Bounds from closed walks for the Hubbard model on a chain with four-rings and three sites per cell at n = 1

Spin-½ electrons move on an infinite one-dimensional lattice with sites A, B and C in each cell. Each cell's bonds, with the far end's cell offset in brackets, are of three types:
  α: A–B, with t = 1
  β: A–A(1), B–B(1), with t = 1
  γ: A–C, B–C(1), with t = 0.5
Coordination numbers are 4 for A and B, and 2 for C.

  H = −Σ_bonds t T_ij + Σ_sites U d_i,

with T_ij = Σ_σ (c†_iσ c_jσ + h.c.), n_i = n_i↑ + n_i↓ and d_i = n_i↑ n_i↓. Here U = 6. There is n = 1 electron per site, and e is the ground-state energy per site. What do closed walks prove about e and ⟨d⟩?

Bounds are rounded outwards (lower ones down, upper ones up). Gaps come from the printed bounds, as does the percentage after “at least”, which is rounded down.

The Langer–Mattis bound. The lattice is bipartite, so averaging over particle–hole conjugation makes every ⟨n_iσ⟩ = ½. Then b_iσ = (2n_i,−σ − 1)c_iσ has {b, b†} = 1 and ⟨{c, b†}⟩ = 0, so c and b obey Pauli's principle as two orbitals would. Since d = (c†b + b†c)/4 + n_σ/2, H is quadratic in them apart from U/4 per site, and a level ε of the hopping matrix gives the block [[ε, 0.75], [0.75, 0]] for each spin. Filling the negative levels gives
  e ≥ 1.5 − avg √(ε² + 2.25),
where avg is the mean over that matrix's spectrum. The Fermi sea in a staggered magnetic field ±Δ has ⟨d_i⟩ = ¼ − m_i², m_i being its staggered shift of ⟨n_i↑⟩. With |U|m² ≥ 2Δm − Δ²/|U|,
  e ≤ 1.5 + Δ²/6 − avg √(ε² + Δ²).

At wave number k the levels solve ε³ + (4 cos k)ε² + (0.5 + 2 cos 2k)ε − 0.5 cos k = 0. Let w count the walks of j steps to each site, weighted by the product of their t. Then Σw², averaged over the start, is M_2j = avg ε^2j.
  From A (and likewise B), by j:
    1: 1 on A(−1), B, A(1); 0.5 on C. Σw² = 3.25.
    2: 3.25 on A; 2.25 on B(−1); 2 on B(1); 1 on A(−2), C(1), A(2); 0.5 on C(−1). Σw² = 22.875.
    3: 8 on B; 6.75 on A(−1), A(1); 3.5 on B(−2); 3 on B(2); 2.75 on C; 1.5 on C(2); 1 on A(−3), A(3); 0.5 on C(−2). Σw² = 188.4375.
    4: 22.875 on A; 19.625 on B(−1); 18.5 on B(1); 11.5 on A(−2), A(2); 7.375 on C(1); 5.125 on C(−1); 4.75 on B(−3); 4 on B(3); 2 on C(3); 1 on A(−4), A(4); 0.5 on C(−3). Σw² = 1640.625.
    5: 64.6875 on B; 56.5625 on A(−1), A(1); 38.4375 on B(−2); 35 on B(2); 21.25 on C; 17.5 on A(−3), A(3); 15 on C(2); 8.125 on C(−2); 6 on B(−4); 5 on B(4); 2.5 on C(4); 1 on A(−5), A(5); 0.5 on C(−4). Σw² = 14710.125.
  From C, by j:
    1: 0.5 on B(−1), A. Σw² = 0.5.
    2: 1 on A(−1), B; 0.5 on B(−2), C, A(1). Σw² = 2.75.
    3: 2.75 on B(−1), A; 1.5 on A(−2), B(1); 0.75 on C(−1), C(1); 0.5 on B(−3), A(2). Σw² = 21.25.
    4: 7.375 on A(−1), B; 5.125 on B(−2), A(1); 2.75 on C; 2 on A(−3), B(2); 1 on C(−2), C(2); 0.5 on B(−4), A(3). Σw² = 179.375.
    5: 21.25 on B(−1), A; 15 on A(−2), B(1); 8.125 on B(−3), A(2); 6.25 on C(−1), C(1); 2.5 on A(−4), B(3); 1.25 on C(−3), C(3); 0.5 on B(−5), A(4). Σw² ≈ 1579.4.
    6: 60.625 on A(−1), B; 47.5 on B(−2), A(1); 26.25 on A(−3), B(2); 21.25 on C; 11.75 on B(−4), A(3); 11.5625 on C(−2), C(2); 3 on A(−5), B(4); 1.5 on C(−4), C(4); 0.5 on B(−6), A(5). Σw² ≈ 14259.
Carried on to j = 6, this gives M_2 = (2 × 3.25 + 0.5)/3 = 7/3, M_4 = (2 × 22.875 + 2.75)/3 = 97/6, M_6 = (2 × 188.4375 + 21.25)/3 = 3185/24, M_8 = (2 × 1640.625 + 179.375)/3 = 27685/24, M_10 ≈ 10333 and M_12 ≈ 94349. Numbers marked ≈ are rounded from exact fractions, which the later steps use.

In x = ε², the square root has negative even derivatives and positive odd ones. So Gauss's quadrature overestimates its mean, and Radau's, with an extra node at x = 0, underestimates it.
  One Gauss node, at M_2: e ≥ 1.5 − √(7/3 + 2.25) ≥ −0.6409.
  One Radau node, at M_4/M_2 = 97/14 with weight M_2²/M_4 = 98/291, and Δ = 2.7: 1.5 + 1.215 − (193/291) × 2.7 − (98/291)√(97/14 + 7.29) gives e ≤ −0.3455.
More nodes are zeros of the orthogonal polynomials P_(j+1) = εP_j − a_j P_(j−1), with a_j = 7/3, 193/42, 10431/5404, ≈2.4505, ≈2.7278, ≈2.3593. An equation with ≈ has rounded coefficients, and the nodes solve the exact one. Each sum is of weight × square root, and its bound is certified from unrounded values.
  Gauss, to M_6: 772x² − 6839x + 3477 = 0 at 0.54151 and 8.31730; 0.76956 × 1.67078 + 0.23044 × 3.25074 ≈ 2.03487, so e ≥ −0.5349.
  Radau, to M_8, Δ = 2.7: 9272x² − 104860x + 199185 = 0 at 2.41541 and 8.89391; 0.52418 × 2.70000 + 0.29306 × 3.11535 + 0.18276 × 4.02292 ≈ 3.06350, so e ≤ −0.3485.
  Gauss, to M_10: x³ − 14.037x² + 45.647x − 12.286 ≈ 0 at 0.29541, 4.50006 and 9.24164; 0.68298 × 1.59543 + 0.16835 × 2.59809 + 0.14867 × 3.38993 ≈ 2.03102, so e ≥ −0.5311.
  Radau, to M_12, Δ = 2.7: x³ − 16.396x² + 72.33x − 62.97 ≈ 0 at 1.14881, 5.80466 and 9.44298; 0.42191 × 2.70000 + 0.31789 × 2.90496 + 0.13438 × 3.61865 + 0.12582 × 4.09060 ≈ 3.06357, so e ≤ −0.3485.
Walks of 16, 24 or 32 steps give −0.5307 ≤ e ≤ −0.3485, in <0.1 s. By Radau's rule the lower formula is at most −0.5306.

Anderson's bound instead spreads one cell of H − μN over equivalent terms of an operator h on the sites A0 B0 A1 B1 C1 A2, numbered from 1, and takes its lowest level over all particle numbers. Sites are named by position, so B1 is site B of cell 1. The best weights, at μ = 3, round to
  h = −0.33 T_12 − 0.67 T_34 − 1.03 T_13 − 0.27 T_24 − 0.7 T_36 − 0.34 T_25 − 0.66 T_35 + 1.63 d_1 + 1.27 d_2 + 8.51 d_3 + 0.39 d_4 + 0.2 d_6 + 6 d_5 − 0.82 n_1 − 0.63 n_2 − 4.25 n_3 − 0.2 n_4 − 0.1 n_6 − 3 n_5.
With 0, 1, 2, … electrons the lowest levels are about 0.00, −4.94, −8.09, −9.46, −10.15, −10.39, −10.567, −10.39, −10.15, −9.47, −8.09, −4.95, 0.00. The proved minimum gives e ≥ [−10.5667 + 3 × 3]/3 ≥ −0.5223. A separate certificate, not shown, has less rounded coefficients, and its own minimum over all particle numbers gives −0.5222.
Below, U varies, and the best bounds' gap is relative to |upper bound|.
U | Langer–Mattis | cluster | upper bound | gap
1.5 | −0.8739 | −0.9772 | −0.7794 | 12%
3 | −0.7218 | −0.7826 | −0.5662 | 27%
6 | −0.5307 | −0.5222 | −0.3485 | 50%
12 | −0.3359 | −0.2825 | −0.1885 | 50%
24 | −0.1861 | −0.1365 | −0.0964 | 42%
The cluster is better at U = 6, 12 and 24. At large U the two formulas tend to −(14/3)/|U| and −(7/3)/|U|.

At U = 6, a matrix-product state of bond dimension 100 improves the upper bound to −0.3983, so at least 27% of the gap between the two 32-step bounds lies on the upper side. Thus −0.5222 ≤ e ≤ −0.3983. The lower bound comes from the separate certificate for the cluster. Since e is concave in U with slope ⟨d⟩, the chord to U = 12 gives ⟨d⟩ ≥ (−0.2825 + 0.3983)/6 ≥ 0.019, and that to U = 1.5 gives ⟨d⟩ ≤ (−0.3983 + 0.8739)/4.5 ≤ 0.106. Uncertified, the lower formula's slope is 0.048, and the best trial state has 0.050.